Quantum Max Cut on a triangle-free graph with 7 vertices and 10 edges

On 7 qubits, hᵢⱼ = (1 − SWAPᵢⱼ)/2 projects on a singlet. Bound the top eigenvalue λ of Σ hᵢⱼ over the 10 edges 1–2, 1–7, 2–3, 2–5, 3–4, 3–6, 4–5, 4–7, 5–6, 6–7.

Bounds are rounded outwards (lower ones down, upper ones up). Percentages come from the printed bounds, and the share of λ that the matching achieves is rounded down.

Any state's score bounds λ from below. A maximum cut, {1,3,5,7} | {2,4,6}, misses 1–7, and scores 9/2 as a product state. Singlets on the matching 1–7, 3–6, 4–5 leave 1/4 on the other edges, and score 3 + 7/4 = 4.75.

From above, a star of d edges has Σh ≤ (d+1)/2, so the positive parts of 2⟨h⟩ − 1 form a fractional matching. Its dual, yᵢ + yⱼ ≥ 1 with y = 1/2 on every vertex, gives λ ≤ (10 + 3.5)/2 = 6.75.

Squares of Hermitian operators are nonnegative, and expand by h² = h and {hᵢⱼ, hᵢₖ} = (hᵢⱼ + hᵢₖ − hⱼₖ)/2. Images are under the 8 symmetries generated by (4 6) and (2 7)(3 4)(5 6).
  (3 − 2(h₁₂ + h₁₇))² = 9 − 6(h₁₂ + h₁₇) − 2h₂₇, weight 1
  (2 − (h₁₂ + h₂₃ + h₂₅))² = 4 − 2(h₁₂ + h₂₃ + h₂₅) − 0.5(h₁₃ + h₁₅ + h₃₅), weight 3, 2 images
  (2 − (h₂₃ + h₃₄ + h₃₆))² = 4 − 2(h₂₃ + h₃₄ + h₃₆) − 0.5(h₂₄ + h₂₆ + h₄₆), weight 3, 4 images
The weighted sum is ≥ 0, with constant 9 + 2×3×4 + 4×3×4 = 81. Dropping non-edges, each coefficient of −h should reach 12:
  1–2, 1–7: 6 + 3×2 = 12
  2–3, 2–5, 4–7, 6–7: 2×3×2 = 12
  3–4, 3–6, 4–5, 5–6: 2×3×2 = 12
So λ ≤ 81/12 = 6.75.

Diagonalization certifies 6.08113 ≤ λ ≤ 6.08114. Measured from the lower end, the stars are 11% off and these squares 11%. At level k of a hierarchy, a semidefinite program finds the best sum of squares of degree-k polynomials in Paulis or swaps:
  Pauli level 1 (7 moments): λ ≤ 8.9261, 47% off
  swap level 1 (30 moments): λ ≤ 6.2099, 2.1% off
  Pauli level 2 (30 moments): λ ≤ 6.1287, 0.78% off
  swap level 2 (50 moments, 0.2 s): λ ≤ 6.08114, <0.001% off

Uncertified ⟨h⟩ at swap level 1 (in brackets, the top eigenstate), for one edge of each symmetry class: 0.55 (0.43) on 1–2, 0.64 (0.70) on 2–3, 0.63 (0.60) on 3–4. The relaxation puts 7.692 on the 21 pairs within {1…7}, where a total spin ≥ 1/2 allows (7 − 1)(7 + 3)/8 = 7.5. That constraint alone gives 6.1072, closing 80% of the gap.

Total spin 7/2 scores 0. For each lower total spin S, the top eigenvalue, and its bound from swap level 1 with ⟨hS²⟩ = S(S+1)⟨h⟩ imposed:
  S = 5/2, irrep [6,1], dimension 7 − 1 = 6: x/2 ≈ 2.866, where x² − 8x + 13 = 0; bound 2.867
  S = 3/2, irrep [5,2], dimension 21 − 7 = 14: x/2 ≈ 4.865, where x⁴ − 26x³ + 242x² − 950x + 1320 = 0; bound 4.910
  S = 1/2, irrep [4,3], dimension 35 − 21 = 14: x/2 ≈ 6.081, where x² − 18x + 71 = 0; bound 6.106
Only S = 1/2 has a bound reaching λ.

By the printed squares alone, the matching achieves 4.75/6.75 ≥ 70.3% of λ. With an integral matching the star formula would read (10 + 3)/2 = 6.5, which the squares miss but diagonalization confirms.